Raising a lower bound a few operators at a time: 8 electrons in 8 orbitals of CuOH with its O–H bond stretched to 1.60 Å

CuOH, with its O–H bond stretched from 0.96 to 1.60 Å. It lies in the xy plane. We keep 8 electrons in 8 localized RHF/def2-SVP orbitals, and freeze the other 30. Filled in the mean field: 1 = s(O), 2 = σ(O–H), 3 = p(O), 4 = pz(O). Empty: 5 = s(Cu), 6 = σ*(O–H), 7 = outer πz(Cu–O), 8 = outer sp(Cu) − p(O). Outer orbitals lie beyond the valence shells.

Let a_p and b_p remove an up and a down electron from orbital p, and E_pq = a_p†a_q + b_p†b_q. Then H = Σ h_pq E_pq + ½ Σ (pq|rs) (E_pq E_rs − δ_qr E_ps) is defined by these rounded integrals, with h_pq = h_qp and (pq|rs) = (qp|rs) = (rs|pq). Any others are set to zero. That can drop small repulsion integrals, apart from their mean field, which we add to h. With that and the rounding, this H is only a model of the active space. Energies are in millihartree.
h11 = −5318, h22 = −3777, h33 = −4582, h44 = −4650, h55 = −2076, h66 = −3601, h77 = −3094, h88 = −3005, h12 = −230, h13 = 69, h15 = 459, h16 = −27, h18 = 49, h23 = 24, h25 = −126, h26 = −1135, h28 = −146, h35 = 594, h38 = −1016, h47 = 1126, h56 = −54, h58 = 477, h68 = −121
(11|11) = 772, (11|22) = 496, (11|33) = 696, (11|44) = 717, (11|55) = 308, (11|66) = 521, (11|77) = 597, (11|88) = 585, (22|22) = 532, (22|33) = 479, (22|44) = 488, (22|55) = 231, (22|66) = 541, (22|77) = 423, (22|88) = 421, (33|33) = 704, (33|44) = 650, (33|55) = 293, (33|66) = 496, (33|77) = 552, (33|88) = 592, (44|44) = 739, (44|55) = 290, (44|66) = 507, (44|77) = 612, (44|88) = 556, (55|55) = 294, (55|66) = 233, (55|77) = 284, (55|88) = 275, (66|66) = 583, (66|77) = 439, (66|88) = 436, (77|77) = 544, (77|88) = 491, (88|88) = 532
(12|12) = 62, (13|13) = 135, (14|14) = 141, (15|15) = 29, (16|16) = 70, (17|17) = 41, (18|18) = 39, (23|23) = 22, (24|24) = 23, (26|26) = 196, (28|28) = 13, (34|34) = 36, (35|35) = 35, (36|36) = 21, (37|37) = 18, (38|38) = 140, (46|46) = 21, (47|47) = 156, (48|48) = 16, (57|57) = 21, (58|58) = 32, (67|67) = 12, (68|68) = 13, (78|78) = 24
(11|12) = −15, (11|15) = −94, (11|16) = −33, (11|25) = 20, (11|26) = 217, (11|28) = 23, (11|35) = −104, (11|38) = 186, (11|47) = −203, (11|56) = 21, (11|58) = −89, (11|68) = 20, (22|12) = 49, (22|15) = −42, (22|16) = 43, (22|25) = 18, (22|26) = 41, (22|28) = 18, (22|35) = −61, (22|38) = 85, (22|47) = −100, (22|58) = −54, (22|68) = 13, (33|12) = 18, (33|13) = −35, (33|15) = −68, (33|18) = −23, (33|25) = 18, (33|26) = 187, (33|28) = 20, (33|35) = −103, (33|38) = 180, (33|47) = −177, (33|56) = 15, (33|58) = −87, (33|68) = 13, (44|12) = 19, (44|13) = −17, (44|15) = −80, (44|18) = −13, (44|25) = 17, (44|26) = 195, (44|28) = 22, (44|35) = −94, (44|38) = 168, (44|47) = −210, (44|56) = 14, (44|58) = −81, (44|68) = 17, (55|13) = 30, (55|15) = −14, (55|16) = −12, (55|26) = 57, (55|38) = 28, (55|47) = −28, (55|58) = −24, (66|12) = 37, (66|13) = −15, (66|15) = −51, (66|16) = 36, (66|25) = 19, (66|26) = 32, (66|28) = 19, (66|35) = −68, (66|38) = 110, (66|47) = −125, (66|58) = −59, (66|68) = 15, (77|12) = 12, (77|15) = −59, (77|18) = −13, (77|25) = 12, (77|26) = 153, (77|28) = 16, (77|35) = −69, (77|38) = 134, (77|47) = −162, (77|58) = −69, (77|68) = 14, (88|12) = 13, (88|13) = −30, (88|15) = −53, (88|18) = −18, (88|25) = 14, (88|26) = 147, (88|28) = 17, (88|35) = −79, (88|38) = 144, (88|47) = −146, (88|58) = −71, (88|68) = 12
(12|16) = 64, (13|15) = −27, (13|18) = 43, (13|23) = 17, (13|36) = 12, (13|38) = −23, (13|47) = 16, (13|58) = −26, (14|17) = −45, (14|24) = 17, (14|37) = 13, (14|45) = −15, (14|46) = 13, (14|57) = 35, (14|67) = −15, (15|26) = −34, (15|35) = 23, (15|38) = −40, (15|47) = 46, (15|58) = 20, (17|45) = 15, (18|38) = −14, (23|36) = 20, (24|46) = 20, (26|35) = −39, (26|38) = 86, (26|47) = −92, (26|58) = −30, (28|47) = −12, (34|78) = −25, (35|38) = −51, (35|47) = 48, (35|58) = 17, (37|48) = −16, (38|47) = −116, (38|58) = −37, (46|67) = −12, (47|58) = 36

E₀ is the lowest energy of this finite-basis H for 8 electrons with total spin 0. ⟨H⟩ is linear in the moments γ_pq = ⟨E_pq⟩ and Γ(pq|rs) = ⟨E_pq E_rs⟩ − δ_qr γ_ps, the spin-free one- and two-electron reduced density matrices (RDMs). As H is real, we can take the state to be real, with γ_pq = γ_qp and Γ(pq|rs) = Γ(rs|pq) = Γ(qp|sr). Minimizing ⟨H⟩ over all values of the moments that meet a chosen set of necessary conditions is a semidefinite program, and gives a lower bound (the variational 2-RDM method, or bootstrap).

Our operators are the excitations E_pq, the triplet excitations M_pq = √6 b_p†a_q, the singlet pairs S_pq = b_q a_p + b_p a_q, the triplet pairs T_pq = √6 a_q a_p, the hole pairs S† and T†, and c_p = √2 a_p and c†. The square roots only clear fractions. Averaging a state over all directions of its spin leaves γ and Γ unchanged, so we always do so, for trial states too. Then γ and Γ determine the averages of our operators' products. Normal ordering gives
⟨E_pq†E_rs⟩ = δ_pr γ_qs + Γ(qp|rs)
⟨M_pq†M_rs⟩ = 3δ_pr γ_qs − Γ(qp|rs) − 2Γ(qs|rp)
⟨S_pq†S_rs⟩ = Γ(pr|qs) + Γ(ps|qr)
⟨T_pq†T_rs⟩ = Γ(pr|qs) − Γ(ps|qr)
For holes, add 2δ_pq w_rs + 2δ_rs w_pq − δ_ps w_rq − δ_rq w_ps to each Γ(pq|rs), where w = δ − γ.

The N-representability conditions that we impose are:
- Sum rules, two for the number of electrons and one for the total spin: Σ γ_pp = 8, Σ_r Γ(pq|rr) = 7γ_pq and Σ_r Γ(pr|rq) = −2γ_pq.
- Box bounds: 0 ≤ γ_pp ≤ 2, 0 ≤ Γ(pp|qq) ≤ 4, and any other γ is within ±1 and Γ within ±2.
- ⟨A†A⟩ ≥ 0 for each single operator A above.
- The square O†O has ⟨O†O⟩ ≥ 0 for every real combination O of the operators in a chosen basis, so that their moment matrix ⟨A†B⟩ is positive semidefinite. It has a block for each type of operator, and the constant 1 counts as type E. Complete blocks give the P (S, T), Q (S†, T†) and G (E, M) conditions.

This H is small enough to diagonalize, so we do that first. To make a trial state, we take the main kets of the exact lowest state, and optimize and round their amplitudes. This trial state, which we don't normalize, gives an upper bound. In its kets, pq creates the singlet pair a_p†b_q† + a_q†b_p†, and pp creates a_p†b_p†.
ψ = 200|11 22 33 44⟩ − 50|11 33 44 66⟩ − 12|11 22 33 77⟩ − 10|11 22 44 88⟩ − 7|11 22 44 55⟩ + 6|11 22 35 44⟩ + 6|11 22 38 47⟩ + 6|11 26 33 47⟩ − 5|11 22 35 47⟩ + 5|11 22 44 58⟩ + 5|11 26 35 44⟩ − 5|11 26 38 44⟩ − 5|12 33 44 66⟩ − 5|22 33 44 66⟩ + 4|11 33 66 77⟩ − 3|11 22 33 66⟩ − 3|11 22 44 66⟩ + 3|11 23 44 66⟩ + 3|11 33 44 56⟩ + 3|11 44 66 88⟩ + 3|13 22 44 55⟩ + 3|15 22 33 44⟩ + 3|15 22 38 44⟩ − 2|11 22 34 78⟩ − 2|11 22 36 44⟩ − 2|11 25 33 44⟩ + 2|11 35 47 66⟩ − 2|11 38 47 66⟩ + 2|11 44 55 66⟩ − 2|11 44 58 66⟩ + 2|14 22 33 57⟩ − 2|15 22 33 47⟩ + 2|15 26 33 44⟩ − 2|22 33 44 55⟩ − 2|22 33 44 77⟩ − 2|22 33 44 88⟩ + |11 22 77 88⟩ − |11 26 35 77⟩ + |11 26 38 77⟩ + |11 26 47 58⟩ − |11 26 47 88⟩ + |11 28 33 47⟩ − |13 22 44 88⟩ + |15 33 47 66⟩ − |15 38 44 66⟩
Its energy is U ≈ −20764.140, and its correlation energy, counted from its first ket, is 123. The orbitals hold 1.99, 1.87, 1.97, 1.98, 0.02, 0.13, 0.02 and 0.02 electrons. By the gap we mean U minus the lower bound, and by a gain or loss a rise or fall of the lower bound. We also solve with complete blocks beforehand, and use that bound and E₀ to judge our progress and decide when to stop.

We start from 177 operators, and add 13 by a quick search that, after each solve, takes the candidate with the highest estimated gain per operator. That gives this basis:
Complete blocks: c, c†
Block E: all but E12, E14, E17, E21, E25, E45, E52, E54, E56, E57, E61, E71, E75, E81 and E85
Block M: all but M12, M13, M14, M16, M17, M18, M31, M35, M41, M45, M52, M53, M54, M56, M58, M61, M65, M71, M75, M81 and M85
Block S: all but S12, S13, S14, S16, S17, S18, S25, S35, S45, S56, S57 and S58
Block S†: all but S12†, S13†, S14†, S17†, S18†, S25†, S35†, S45†, S56†, S57† and S58†
Block T: all but T12, T13, T14, T16, T17, T18, T25, T35, T45, T56, T57 and T58
Block T†: all but T12†, T13†, T14†, T16†, T17†, T18†, T25†, T35†, T45†, T56†, T57† and T58†
The bound is then −20869.4.

At each step we look for single operators or small groups that would rule out the current minimizer, and shortlist them, mainly by cheap estimates that use ψ. We try each candidate by solving again, and keep the one that raises the bound most per operator. Those that we show or work through are picked afterwards: the winner, and a sample that favours large gains and violations. Choices are made before rounding, and ties or very near ties are broken arbitrarily. Gains, losses and computed bounds follow from the rounded gaps, so a very small gain or loss shows as zero. Moments, matrix entries, weights and other diagnostics are each rounded from unrounded values, so they can disagree in the last digits, or show as zero when small. Numbers are computed in floating point unless they are called proved. Proved bounds are rounded outwards, and the windows between them come from the printed numbers, as do percentages. By the minimizer we mean the optimal moments, taken near their analytic centre if they aren't unique.

In tables, O combines the new operators, and perhaps some already in the basis, so that its square has a negative average at the minimizer.

Steps 1 and 2, showing only what we keep:
step | gap | add | O | ⟨O†O⟩ | in ψ | gain
1 | 105.3 | E85 | E47 + 0.8 E85 + 0.5 E86 | −0.24 | 0.073 | 19.4
2 | 85.9 | E12 | E12 − E77 | −0.89 | 0.035 | 15.7

The dual solution is a certificate: it writes ⟨H⟩ as the bound plus nonnegative terms, such as weighted squares. A term's slack is its value in ψ, so the slacks add up to the gap and show where the bound, or ψ, falls short. In a tight certificate, an operator's square can therefore have a large weight only if the operator nearly annihilates ψ. A certificate's split into squares isn't unique, so squares that we quote in different places can come from different splits.

Step 3. The gap is 70.2. We try 24 candidates, and show 11.
(a) The minimizer has Γ(14|73) = −0.48 (0.00 in ψ; coefficient 26 in ⟨H⟩, counting every term with this moment), γ33 = 1.88, γ77 = 0.03, Γ(11|33) = 3.68, Γ(13|31) = −1.84, Γ(13|74) = 0.00, Γ(44|77) = 0.01 and Γ(47|74) = 0.01. For O = M13 − M47,
⟨O†O⟩ = [3γ33 − 2Γ(11|33) − Γ(13|31)] + [3γ77 − 2Γ(44|77) − Γ(47|74)] + 2[Γ(13|74) + 2Γ(14|73)] = 0.12 + 0.06 − 1.92 = −1.74, against 0.04 in ψ.
Adding M13 gains 11.5.
(b) The minimizer has Γ(25|66) = −1.26 (0.00 in ψ; coefficient 38 in ⟨H⟩), Γ(22|66) = 0.17, Γ(26|62) = −0.06, Γ(26|65) = 0.58, Γ(55|66) = 0.20 and Γ(56|65) = −0.04. For O = S26 + S56,
⟨O†O⟩ = [Γ(22|66) + Γ(26|62)] + [Γ(55|66) + Γ(56|65)] + 2[Γ(25|66) + Γ(26|65)] = 0.11 + 0.16 − 1.36 = −1.09, against 0.02 in ψ.
Adding S56 gains 7.0.
(c) The minimizer has γ44 = 1.77, Γ(14|41) = −1.77 and Γ(37|73) = −0.02. For O = E14 + E37,
⟨O†O⟩ = [γ44 + Γ(14|41)] + [γ77 + Γ(37|73)] + 2Γ(14|73) = 0.00 + 0.01 − 0.96 = −0.95, against 0.008 in ψ.
Adding E14 gains 13.6.
Gains from other candidates: E52 → 3.5; E56 → 11.7; M35 → 7.2; M56 → 10.7; M65 → 12.0; S45 → 2.1; T17† → 7.7; T45† → 4.2.
We keep E14, which moves an electron from pz(O) to s(O). Since E14 puts an electron into the nearly full s(O), it nearly annihilates ψ, and its square averages to only 0.0066 there. The new certificate has E14 in the square of E14 + 0.31 E24 − 0.24 E87 + 0.18 E37 + …, with weight 71, and its cross terms with E14 supply all of the coefficient 26 of Γ(14|73) in ⟨H⟩.

Step 4. The gap is 56.6. We try 24 candidates, and show 13.
Slack in each block or other part of the certificate, leaving out any that rounds to zero: E 37, M 8, S 4, S† 6, T 1, c 1.
(a) The minimizer has Γ(26|65) = 0.62 (0.00 in ψ; coefficient 0 in ⟨H⟩), γ66 = 0.22, Γ(26|62) = −0.02 and Γ(56|65) = 0.00. For O = E26 − E56,
⟨O†O⟩ = [γ66 + Γ(26|62)] + [γ66 + Γ(56|65)] − 2Γ(26|65) = 0.20 + 0.22 − 1.24 = −0.82, against 0.27 in ψ.
Adding E56 gains 9.8.
(b) The minimizer has Γ(25|66) = −1.33 (0.00 in ψ; coefficient 38 in ⟨H⟩) and Γ(25|44) = 0.96 (−0.04 in ψ; coefficient 34 in ⟨H⟩). For A = E52, B = E66, C = E44 and D = E33,
⟨A†A⟩ = γ22 + Γ(25|52) = 1.62
⟨A†B⟩ = Γ(25|66) = −1.33, ⟨B†B⟩ = γ66 + Γ(66|66) = 0.41
⟨A†C⟩ = Γ(25|44) = 0.96, ⟨B†C⟩ = Γ(44|66) = 0.37, ⟨C†C⟩ = γ44 + Γ(44|44) = 3.76
⟨A†D⟩ = Γ(25|33) = −0.75, ⟨B†D⟩ = Γ(33|66) = 0.34, ⟨C†D⟩ = Γ(33|44) = 3.57, ⟨D†D⟩ = γ33 + Γ(33|33) = 3.60
So O = A + B − 0.8C + 0.7D has ⟨O†O⟩ = −3.2, against 2.1 in ψ.
Adding E52 gains 4.2.
(c) The minimizer has Γ(25|44) = 0.96 (−0.04 in ψ; coefficient 34 in ⟨H⟩), γ25 = −0.23 (−0.02 in ψ; coefficient −252 in ⟨H⟩), γ22 = 1.80, γ55 = 0.19, Γ(22|44) = 3.48, Γ(24|42) = −1.71, Γ(24|45) = −0.50, Γ(44|55) = 0.34 and Γ(45|54) = −0.11. For O = M42 + M45,
⟨O†O⟩ = [3γ22 − 2Γ(22|44) − Γ(24|42)] + [3γ55 − 2Γ(44|55) − Γ(45|54)] + 2[3γ25 − Γ(24|45) − 2Γ(25|44)] = 0.15 + 0.00 − 4.22 = −4.07, against 0.06 in ψ.
Adding M45 gains 5.9.
Gains from other candidates: E21 → 3.4; E25 → 9.8; M13 → 4.3; M35 → 8.0; M56 → 9.0; M65 → 8.9; S56 → 5.9; S45† → 4.0; T56 → 4.1; T45† → 4.7.
We keep E56, which moves an electron from σ*(O–H) to s(Cu). The new certificate has E56 in the square of E66 + 0.91 E22 − 0.59 E56 − 2.52 + …, with weight 28.

Step 5. The gap is 46.8. We try 24 candidates, and show 11.
(a) The minimizer has Γ(25|33) = −0.44 (−0.04 in ψ; coefficient 36 in ⟨H⟩), γ33 = 1.89, γ44 = 1.93, γ55 = 0.14, Γ(25|44) = −0.08, Γ(25|52) = −0.14, Γ(33|33) = 1.80, Γ(33|44) = 3.66 and Γ(44|44) = 1.88. For O = E25 + 0.6 E33 − 0.5 E44,
⟨O†O⟩ = [γ55 + Γ(25|52)] + 0.36[γ33 + Γ(33|33)] + 0.25[γ44 + Γ(44|44)] + 1.2Γ(25|33) − Γ(25|44) − 0.6Γ(33|44) = 0.00 + 1.33 + 0.95 − 0.53 + 0.08 − 2.20 = −0.37, against 0.049 in ψ.
Adding E25 gains 5.9.
(b) The minimizer has Γ(12|22) = 0.074 (0.00 in ψ; coefficient 98 in ⟨H⟩), γ22 = 1.819 (1.87 in ψ), Γ(11|22) = 3.57, Γ(12|21) = −1.78 and Γ(22|22) = 1.81. For O = M22 + 0.9 M12,
⟨O†O⟩ = [3γ22 − 3Γ(22|22)] + 0.81[3γ22 − 2Γ(11|22) − Γ(12|21)] − 5.4Γ(12|22) = 0.03 + 0.08 − 0.40 = −0.29, against 0.035 in ψ.
Adding M12 gains 3.1.
(c) The minimizer has γ56 = −0.10 (−0.01 in ψ; coefficient −108 in ⟨H⟩), Γ(56|66) = 0.08 (−0.01 in ψ; coefficient 0 in ⟨H⟩), Γ(66|66) = 0.17 (0.12 in ψ), γ66 = 0.21, Γ(55|66) = 0.08 and Γ(56|65) = 0.02. For O = M66 + 0.9 M65,
⟨O†O⟩ = [3γ66 − 3Γ(66|66)] + 0.81[3γ55 − 2Γ(55|66) − Γ(56|65)] + 1.8[3γ56 − 3Γ(56|66)] = 0.12 + 0.19 − 0.97 = −0.66, against 0.054 in ψ.
Adding M65 gains 4.7.
Gains from other candidates: M35 → 5.7; M45 → 1.8; S13 → 2.3; S45 → 1.1; S56 → 1.7; S17† → 1.3; T35 → 5.0; T16† → 1.5.
We keep E25, which moves an electron from s(Cu) to σ(O–H). Since E25 takes an electron from the nearly empty s(Cu), it nearly annihilates ψ, and its square averages to only 0.0031 there. The new certificate has E25 in the square of E25 − 0.9 E55 + 0.77 E15 − 0.71 E35 + …, with weight 21.

Step 6. The gap is 40.9. We try 24 candidates, and show 8.
Slack by part: single operators 0.2, E 25.3, M 6.1, S 2.6, S† 5.7, T 0.9, T† 0.1.
(a) The minimizer has Γ(33|58) = 0.09 (−0.01 in ψ; coefficient −174 in ⟨H⟩), Γ(35|83) = −0.08 (−0.01 in ψ; coefficient −102 in ⟨H⟩), Γ(33|55) = 0.16, Γ(33|88) = 0.01, Γ(35|53) = 0.00 and Γ(38|83) = 0.01. For O = T38 − 0.6 T35,
⟨O†O⟩ = [Γ(33|88) − Γ(38|83)] + 0.36[Γ(33|55) − Γ(35|53)] − 1.2[Γ(33|58) − Γ(35|83)] = 0.000 + 0.058 − 0.204 = −0.146, against 0.005 in ψ.
Adding T35 gains 3.9.
(b) The minimizer has Γ(44|56) = −0.21 (−0.02 in ψ; coefficient 28 in ⟨H⟩), Γ(44|55) = 0.19 (0.03 in ψ), Γ(45|64) = −0.13 (0.01 in ψ; coefficient 0 in ⟨H⟩), γ55 = 0.11, γ56 = −0.082, γ66 = 0.19, Γ(44|66) = 0.34, Γ(45|54) = −0.05 and Γ(46|64) = −0.15. For O = M45 − 0.9 M46,
⟨O†O⟩ = [3γ55 − 2Γ(44|55) − Γ(45|54)] + 0.81[3γ66 − 2Γ(44|66) − Γ(46|64)] − 1.8[3γ56 − 2Γ(44|56) − Γ(45|64)] = 0.00 + 0.03 − 0.55 = −0.52, against 0.016 in ψ.
Adding M45 gains 3.0.
(c) The minimizer has Γ(56|66) = 0.08 (−0.01 in ψ; coefficient 0 in ⟨H⟩), Γ(66|66) = 0.17 (0.12 in ψ), Γ(55|66) = 0.04 and Γ(56|65) = 0.00. For O = M66 + 0.8 M65,
⟨O†O⟩ = [3γ66 − 3Γ(66|66)] + 0.64[3γ55 − 2Γ(55|66) − Γ(56|65)] + 1.6[3γ56 − 3Γ(56|66)] = 0.06 + 0.16 − 0.78 = −0.56, against 0.049 in ψ.
Adding M65 gains 3.5.
Gains from other candidates: E81 → 1.9; M13 → 2.8; M35 → 3.3; S13 → 1.6; S45† → 1.6.
We keep T35, which takes a triplet pair from p(O) and s(Cu). The new certificate has T35 in the square of T38 − 0.45 T35 − 0.4 T28 − 0.24 T36 + …, with weight 42, and its cross terms with T35 supply −37 of the coefficient −174 of Γ(33|58) in ⟨H⟩.

Step 7. The gap is 37.0. We try 25 candidates, and show 8.
Terms with most slack, taking at most one from each block: the square of E38 − 0.81 E55 − 0.78 E47 + 1.28 + … with weight 160 has 8; the square of S11† + 0.32 S44† + 0.26 S26† + 0.25 S33† + … with weight 127 has 4.2.
add | O | ⟨O†O⟩ | in ψ | gain
E81 | E38 − 0.9 E18 + 0.7 E47 − 0.1 E81 + 0.1 E83 | −0.020 | 0.036 | 2.1
M13 | M77 − 0.9 M13 | −0.38 | 0.048 | 2.2
M16 | M77 + 0.9 M16 | −0.20 | 0.044 | 1.7
M35 | M35 − 0.5 M47 − 0.4 M55 | −0.17 | 0.019 | 4.2
M56 | M44 + 0.9 M77 − 0.7 M56 | −0.24 | 0.19 | 1.4
M65 | M66 + 0.8 M65 | −0.41 | 0.049 | 1.8
S56 | S56 − S66 − 0.3 S22 | −0.17 | 0.020 | 1.5
T35† | T15† + 0.8 T35† | −0.13 | 0.033 | 1.2
We keep M35, which moves an electron from s(Cu) to p(O) and flips its spin.

Step 8. The gap is 32.8. We try 24 candidates, and show 8.
(a) The minimizer has Γ(56|66) = 0.055 (−0.01 in ψ; coefficient 0 in ⟨H⟩), γ56 = −0.062 (−0.01 in ψ; coefficient −108 in ⟨H⟩), Γ(66|66) = 0.16 (0.12 in ψ), γ55 = 0.08, γ66 = 0.18, Γ(55|66) = 0.03 and Γ(56|65) = 0.00. For O = M66 + 0.9 M65,
⟨O†O⟩ = [3γ66 − 3Γ(66|66)] + 0.81[3γ55 − 2Γ(55|66) − Γ(56|65)] + 1.8[3γ56 − 3Γ(56|66)] = 0.06 + 0.15 − 0.63 = −0.42, against 0.054 in ψ.
Adding M65 gains 1.9.
(b) The minimizer has Γ(16|61) = −0.17 (−0.13 in ψ; coefficient 70 in ⟨H⟩) and Γ(16|16) = −0.14 (−0.05 in ψ; coefficient 70 in ⟨H⟩). For A = E16, B = E56, C = E61 and D = E62,
⟨A†A⟩ = γ66 + Γ(16|61) = 0.0100
⟨A†B⟩ = Γ(16|65) = −0.021, ⟨B†B⟩ = γ66 + Γ(56|65) = 0.18
⟨A†C⟩ = Γ(16|16) = −0.142, ⟨B†C⟩ = Γ(16|56) = 0.00, ⟨C†C⟩ = γ11 + Γ(16|61) = 1.80
⟨A†D⟩ = Γ(16|26) = 0.071, ⟨B†D⟩ = Γ(26|56) = 0.02, ⟨C†D⟩ = γ12 + Γ(16|62) = 0.02, ⟨D†D⟩ = γ22 + Γ(26|62) = 1.82
So O = A + 0.1B + 0.1C − 0.04D has ⟨O†O⟩ = −0.0059, against 0.013 in ψ.
Adding E61 gains 1.1.
Gains from other candidates: E21 → 1.8; E81 → 1.9; M13 → 1.1; M16 → 1.6; M53 → 2.0; T35† → 0.8.
We keep M53, which moves an electron from p(O) to s(Cu) and flips its spin.

Step 9. The gap is 30.8. We try 24 candidates, and show 11.
(a) The minimizer has Γ(18|38) = 0.14 (0.01 in ψ; coefficient −28 in ⟨H⟩). For A = E18, B = E38, C = E83 and D = E81,
⟨A†A⟩ = γ88 + Γ(18|81) = 0.0119
⟨A†B⟩ = Γ(18|83) = −0.0070, ⟨B†B⟩ = γ88 + Γ(38|83) = 0.030
⟨A†C⟩ = Γ(18|38) = 0.139, ⟨B†C⟩ = Γ(38|38) = −0.121, ⟨C†C⟩ = γ33 + Γ(38|83) = 1.96
⟨A†D⟩ = Γ(18|18) = −0.075, ⟨B†D⟩ = Γ(18|38) = 0.139, ⟨C†D⟩ = γ13 + Γ(18|83) = 0.01, ⟨D†D⟩ = γ11 + Γ(18|81) = 1.96
So O = A − 0.4B − 0.1C + 0.07D has ⟨O†O⟩ = −0.0044, against 0.022 in ψ.
Adding E81 gains 2.0.
(b) The minimizer has Γ(44|56) = −0.17 (−0.02 in ψ; coefficient 28 in ⟨H⟩) and Γ(45|64) = −0.08 (0.01 in ψ; coefficient 0 in ⟨H⟩). For A = S46† and B = S45†,
⟨A†A⟩ = 2 − γ44 − γ66 + Γ(44|66) + Γ(46|64) = 0.04
⟨A†B⟩ = −γ56 + Γ(44|56) + Γ(45|64) = −0.19, ⟨B†B⟩ = 2 − γ44 − γ55 + Γ(44|55) + Γ(45|54) = 0.08
So O = A + 0.9B has ⟨O†O⟩ = −0.24, against 0.031 in ψ.
Adding S45† gains 0.5.
(c) The minimizer has Γ(55|56) = 0.034 (0.000 in ψ; coefficient 0 in ⟨H⟩), Γ(55|55) = 0.014, Γ(55|66) = 0.03 and Γ(56|65) = 0.00. For O = S55 − S56,
⟨O†O⟩ = 2Γ(55|55) + [Γ(55|66) + Γ(56|65)] − 4Γ(55|56) = 0.028 + 0.030 − 0.136 = −0.078, against 0.010 in ψ.
Adding S56 gains 1.2.
Gains from other candidates: E21 → 1.8; M12 → 0.6; M65 → 1.9; M85 → 0.2; S13 → 1.2; S17 → 0.6; T17 → 0.9; T25 → 0.8.
We keep E81.
A wider check afterwards shows that we missed S13†, which would have gained 2.8.

Step 10. The gap is 28.83. We try 24 candidates, and show 9.
Slack by part: single operators 0.2, E 14.9, M 5.5, S 2.1, S† 4.5, T 1.5, T† 0.1.
(a) The minimizer has Γ(17|73) = −0.11 (0.00 in ψ; coefficient 0 in ⟨H⟩). For A = S17† and B = S37†,
⟨A†A⟩ = 2 − γ11 − γ77 + Γ(11|77) + Γ(17|71) = 0.03
⟨A†B⟩ = −γ13 + Γ(13|77) + Γ(17|73) = −0.13, ⟨B†B⟩ = 2 − γ33 − γ77 + Γ(33|77) + Γ(37|73) = 0.05
So O = A + 0.9B has ⟨O†O⟩ = −0.16, against 0.027 in ψ.
Adding S17† gains 0.57.
(b) The minimizer has γ55 = 0.07 (0.02 in ψ) and γ13 = 0.017 (−0.004 in ψ; coefficient 138 in ⟨H⟩). For A = T15† and B = T35†,
⟨A†A⟩ = 6 − 3γ11 − 3γ55 + Γ(11|55) − Γ(15|51) = 0.02
⟨A†B⟩ = −3γ13 + Γ(13|55) − Γ(15|53) = −0.096, ⟨B†B⟩ = 6 − 3γ33 − 3γ55 + Γ(33|55) − Γ(35|53) = 0.09
So O = A + 0.7B has ⟨O†O⟩ = −0.070, against 0.026 in ψ.
Adding T35† gains 0.71.
(c) The minimizer has Γ(56|66) = 0.056 (−0.01 in ψ; coefficient 0 in ⟨H⟩), γ56 = −0.062 (−0.01 in ψ; coefficient −108 in ⟨H⟩), Γ(66|66) = 0.16 (0.12 in ψ), γ55 = 0.07, γ66 = 0.18, Γ(55|66) = 0.03 and Γ(56|65) = 0.00. For O = M66 + 0.9 M65,
⟨O†O⟩ = [3γ66 − 3Γ(66|66)] + 0.81[3γ55 − 2Γ(55|66) − Γ(56|65)] + 1.8[3γ56 − 3Γ(56|66)] = 0.06 + 0.12 − 0.64 = −0.46, against 0.054 in ψ.
Adding M65 gains 1.96.
Gains from other candidates: E21 → 1.71; E61 → 1.12; M16 → 1.60; M45 → 0.97; M85 → 0.11; S45† → 0.51.
We keep M65, which moves an electron from s(Cu) to σ*(O–H) and flips its spin.

Step 11. The gap is 26.87. We try 24 candidates, and show 6.
Terms with most slack: the square of E38 − 0.94 E47 + 0.89 E26 + 1.41 + … with weight 161 has 5; the square of S11† + 0.29 S44† + 0.24 S26† + 0.21 S33† + … with weight 140 has 3.1.
add | O | ⟨O†O⟩ | in ψ | gain
E17 | E17 + E37 | −0.20 | 0.003 | 1.36
E21 | E28 − 0.8 E11 + 0.8 E22 + 0.8 E66 − 0.7 E21 + 0.7 E58 | −0.034 | 0.056 | 1.65
E52 | E16 + 0.6 E36 + 0.3 E32 + 0.3 E38 + 0.2 E31 + 0.1 E52 | −0.0028 | 0.015 | 0.43
M85 | M47 + 0.8 M85 | −0.22 | 0.047 | 0.09
S17 | S17 + S37 | −0.17 | 0.031 | 0.70
T35† | T15† + 0.7 T35† | −0.082 | 0.026 | 0.97
We keep E21, which moves an electron from s(O) to σ(O–H). The new certificate has E21 in the square of E22 + 0.92 E66 − 0.28 E21 − 3.25 + …, with weight 109.

Step 12. The gap is 25.22. We try 25 candidates, and show 9.
(a) The minimizer has Γ(48|57) = 0.127 (0.00 in ψ; coefficient 0 in ⟨H⟩), γ55 = 0.06, γ77 = 0.028, Γ(44|77) = 0.01, Γ(47|58) = 0.00, Γ(47|74) = 0.01, Γ(55|88) = 0.01 and Γ(58|85) = 0.00. For O = M47 + 0.8 M85,
⟨O†O⟩ = [3γ77 − 2Γ(44|77) − Γ(47|74)] + 0.64[3γ55 − 2Γ(55|88) − Γ(58|85)] − 1.6[Γ(47|58) + 2Γ(48|57)] = 0.05 + 0.10 − 0.41 = −0.26, against 0.047 in ψ.
Adding M85 gains 0.08. The new minimizer satisfies this square mainly by moving Γ(48|57) from 0.13 to 0.00.
(b) The minimizer has Γ(11|66) = 0.33 (0.26 in ψ) and Γ(17|76) = 0.032 (0.000 in ψ; coefficient 0 in ⟨H⟩). For A = M16, B = M77 and C = M22,
⟨A†A⟩ = 3γ66 − 2Γ(11|66) − Γ(16|61) = 0.02
⟨A†B⟩ = −Γ(16|77) − 2Γ(17|76) = −0.060, ⟨B†B⟩ = 3γ77 − 3Γ(77|77) = 0.02
⟨A†C⟩ = −2Γ(12|26) − Γ(16|22) = −0.04, ⟨B†C⟩ = −Γ(22|77) − 2Γ(27|72) = −0.01, ⟨C†C⟩ = 3γ22 − 3Γ(22|22) = 0.03
So O = A + 0.8B + 0.6C has ⟨O†O⟩ = −0.11, against 0.043 in ψ.
Adding M16 gains 1.29.
(c) The minimizer has Γ(17|73) = −0.100 (0.00 in ψ; coefficient 0 in ⟨H⟩), Γ(11|77) = 0.05, Γ(13|77) = 0.000, Γ(17|71) = −0.02, Γ(33|77) = 0.04 and Γ(37|73) = −0.02. For O = S17 + S37,
⟨O†O⟩ = [Γ(11|77) + Γ(17|71)] + [Γ(33|77) + Γ(37|73)] + 2[Γ(13|77) + Γ(17|73)] = 0.030 + 0.020 − 0.200 = −0.150, against 0.031 in ψ.
Adding S17 gains 0.64.
Gains from other candidates: E17 → 1.16; E75 → 0.08; M13 → 1.06; S16 and S25 → 0.32; S17† → 0.55; T35† → 0.81.
We keep M16, which moves an electron from σ*(O–H) to s(O) and flips its spin.

Step 13. The gap is 23.93. We try 24 candidates, and show 9.
(a) The minimizer has Γ(17|73) = −0.11 (0.00 in ψ; coefficient 0 in ⟨H⟩), Γ(11|77) = 0.05, Γ(13|77) = 0.00, Γ(17|71) = −0.03, Γ(33|77) = 0.04 and Γ(37|73) = −0.02. For O = S17 + S37,
⟨O†O⟩ = [Γ(11|77) + Γ(17|71)] + [Γ(33|77) + Γ(37|73)] + 2[Γ(13|77) + Γ(17|73)] = 0.020 + 0.020 − 0.220 = −0.180, against 0.031 in ψ.
Adding S17 gains 0.61.
(b) The minimizer has γ55 = 0.05 (0.02 in ψ) and γ13 = 0.016 (−0.004 in ψ; coefficient 138 in ⟨H⟩). For A = T15† and B = T35†,
⟨A†A⟩ = 6 − 3γ11 − 3γ55 + Γ(11|55) − Γ(15|51) = 0.01
⟨A†B⟩ = −3γ13 + Γ(13|55) − Γ(15|53) = −0.092, ⟨B†B⟩ = 6 − 3γ33 − 3γ55 + Γ(33|55) − Γ(35|53) = 0.08
So O = A + 0.7B has ⟨O†O⟩ = −0.080, against 0.026 in ψ.
Adding T35† gains 1.02.
(c) The minimizer has Γ(13|33) = 0.046 (0.00 in ψ; coefficient −70 in ⟨H⟩), Γ(11|33) = 3.854 (3.93 in ψ), γ11 = 1.979, γ13 = 0.016, γ33 = 1.947, Γ(13|31) = −1.928 and Γ(33|33) = 1.919. For O = S13† − 0.7 S33†,
⟨O†O⟩ = [2 − γ11 − γ33 + Γ(11|33) + Γ(13|31)] + 0.49[4 − 4γ33 + 2Γ(33|33)] − 1.4[2Γ(13|33) − 2γ13] = 0.000 + 0.025 − 0.084 = −0.059, against 0.0086 in ψ.
Adding S13† gains 1.68.
Gains from other candidates: E17 → 1.13; M12 → 0.62; M13 → 1.28; M31 → 1.40; M52 → 0.53; M85 → 0.18.
We keep S13†, which puts a singlet pair into s(O) and p(O).

Step 14. The gap is 22.25. We try 25 candidates, and show 7.
add | O | ⟨O†O⟩ | in ψ | gain
E61 | E16 + E25 + 0.1 E61 − 0.1 E62 | −0.011 | 0.018 | 0.74
M12 | M12 − 0.8 M11 + 0.7 M22 | −0.057 | 0.030 | 0.50
M56 | M47 − 0.4 M56 − 0.1 M74 | −0.057 | 0.073 | 0.19
M75 | M48 + 0.7 M75 | −0.17 | 0.020 | 0.02
M85 | M47 + 0.9 M85 | −0.48 | 0.053 | 0.14
T57 | T57 − 0.6 T67 + 0.2 T46 | −0.045 | 0.024 | 0.23
T16† | T26† + 0.7 T16† | −0.016 | 0.0072 | 0.12
We keep E61, which moves an electron from s(O) to σ*(O–H).

Step 15. The gap is 21.51. We try 25 candidates, and show 6.
Gains from some candidates: E52 → 0.53; M12 → 0.54; M61 → 0.10; M75 → 0.02; M85 → 0.11; T16† → 0.19.
A larger group can help where its members can't. So when progress is slow, we may also add many of a block's operators at once, and repeatedly drop those that the certificate needs least. Of the groups along the way that are small enough for one step (never over 14) and keep over 15% of the gain that the pruning starts with, we take the one that gains most per operator. Blocks that are hardly violated or lack fewer than four operators are left out. A dash means that the operators added gain too little to be worth pruning, or that pruning left no such group.
block | lowest eigenvalue if complete | missing operators | gain from all | group left by pruning | its gain | per operator
E | −0.19 | 7 | 3.92 | E17, E57 | 1.53 | 0.77
M | −0.37 | 17 | 4.88 | M12, M17, M45 | 1.42 | 0.47
S | −0.17 | 12 | 2.58 | S14, S57, S58 | 1.45 | 0.48
S† | −0.035 | 10 | 3.73 | S14†, S57† | 1.83 | 0.92
T | −0.16 | 11 | 0.93 | – | – | –
T† | −0.036 | 12 | 1.38 | T16†, T25†, T35† | 0.78 | 0.26
We keep S14† and S57†.
Along the way we also measured E57 alone, which would have gained 1.00. That is more per operator than our choice, but we take only groups from pruning.

Step 16, showing only what we keep:
step | gap | add | O | ⟨O†O⟩ | in ψ | gain
16 | 19.68 | E52 | E16 + 0.4 E36 − 0.3 E25 + 0.2 E77 + 0.06 E52 + 0.03 E61 | −0.0024 | 0.0055 | 0.58

Step 17. The gap is 19.10. We try 24 candidates, and show 4.
Gains from some candidates: M12 → 0.46; M52 → 0.35; M85 → 0.10; T16† → 0.28.
We again try pruning whole blocks.
block | lowest eigenvalue if complete | missing operators | gain from all | group left by pruning | its gain | per operator
E | −0.13 | 6 | 2.49 | E17, E57 | 0.99 | 0.50
M | −0.29 | 17 | 3.52 | M12, M13, M17, M18, M31, M45 | 1.70 | 0.28
S | −0.12 | 12 | 1.67 | S35, S58 | 0.61 | 0.31
S† | −0.030 | 8 | 1.67 | S12†, S17† | 0.58 | 0.29
T | −0.12 | 11 | 1.02 | – | – | –
T† | −0.035 | 12 | 1.25 | T16†, T35† | 0.43 | 0.22
We keep E17 and E57.
Along the way we also measured E57 alone, which would have gained 0.63. That is more per operator than our choice, but we take only groups from pruning.

Steps 18 to 25, showing only what we keep:
step | gap | add | O | ⟨O†O⟩ | in ψ | gain
18 | 18.11 | S12† | S12† + 0.8 S44† | −0.026 | 0.011 | 0.66
19 | 17.45 | T57 | T57 − 0.6 T48 + 0.2 T46 | −0.080 | 0.033 | 0.45
20 | 17.00 | S58 | S58 + 0.8 S55 | −0.020 | 0.0008 | 0.32
21 | 16.68 | M58 | M47 − M58 + 0.8 M33 + 0.8 M88 − 0.07 M74 + 0.04 M53 | −0.020 | 0.017 | 0.39
22 | 16.29 | E54 | E37 − 0.9 E48 − 0.07 E54 | −0.0081 | 0.0062 | 0.43
23 | 15.86 | E75 | E14 + 0.9 E67 + 0.8 E75 + 0.7 E57 + 0.7 E78 | −0.015 | 0.021 | 0.40
24 | 15.46 | S35† | S44† + 0.9 S35† | −0.10 | 0.040 | 0.39
25 | 15.07 | M12 | M22 + 0.9 M12 + 0.4 M66 | −0.015 | 0.019 | 0.26

At step 20 we also tried adding many operators at once and pruning them. Along the way we also measured S35† alone, which would have gained 0.37. That is more per operator than our choice, but we take only groups from pruning. With 27 operators added, the bound is −20778.95 and the gap is 14.81. We stop here to keep the program small.

Gains from completing one block: E → 0.45; M → 1.27; S → 0.83; S† → 0.61; T → 0.23; T† → 0.34.
Completing every block, which gives all of P, Q and G, would leave a gap of 11.84. Adding the T1 and T2 conditions as well, ⟨O†O + OO†⟩ ≥ 0 for every cubic O, would leave 3.34.

The sum-of-squares certificate for the conditions that we chose, rounded to rational numbers and verified in exact arithmetic, proves E₀ ≥ −20778.95. These are some of its main squares:
weight | operator | slack
451 | E47 − 0.35 E38 + 0.27 E55 − 0.18 E26 + … | 1.7
389 | E38 − 0.2 E35 − 0.19 E55 + 0.28 + … | 1.1
205 | E26 − 0.45 E22 − 0.42 E66 + 0.96 + … | 1.5
118 | M77 + 0.91 M88 + 0.78 M33 + 0.76 M44 + … | 0.9
99 | E16 + 0.54 E22 + 0.51 E66 − 1.33 + … | 0.3
22 | S66 − 0.46 S26 + 0.26 S22 + 0.12 S58 + … | 0.3
The sum E22 + E66 counts the electrons in σ(O–H) and σ*(O–H) together, and that number fluctuates much less than its parts: its variance is 0.0063 in ψ, against 0.23 for E22 alone.
The sum M44 + M77 is √6 times the spin-lowering operator of pz(O) and outer πz(Cu–O) together, whose spins largely cancel: its square averages to 0.0044 in ψ, against 0.038 for M77 alone.
To see why S66 and S22 go together, note that S66|11 33 44 66⟩ = S22|11 22 33 44⟩. These kets have amplitudes −50 and 200 in ψ, so they cancel in S66 + 0.25 S22. Its square averages to 0.012 in ψ, against 0.24 for S66 alone.

With the trial state, we have proved −20778.95 ≤ E₀ ≤ −20764.14, a window of 14.81, or 12% of ψ's correlation energy. Our earlier diagonalization gave E₀ ≈ −20767.07, so the lower bound is off by 11.88 and the upper by 2.93.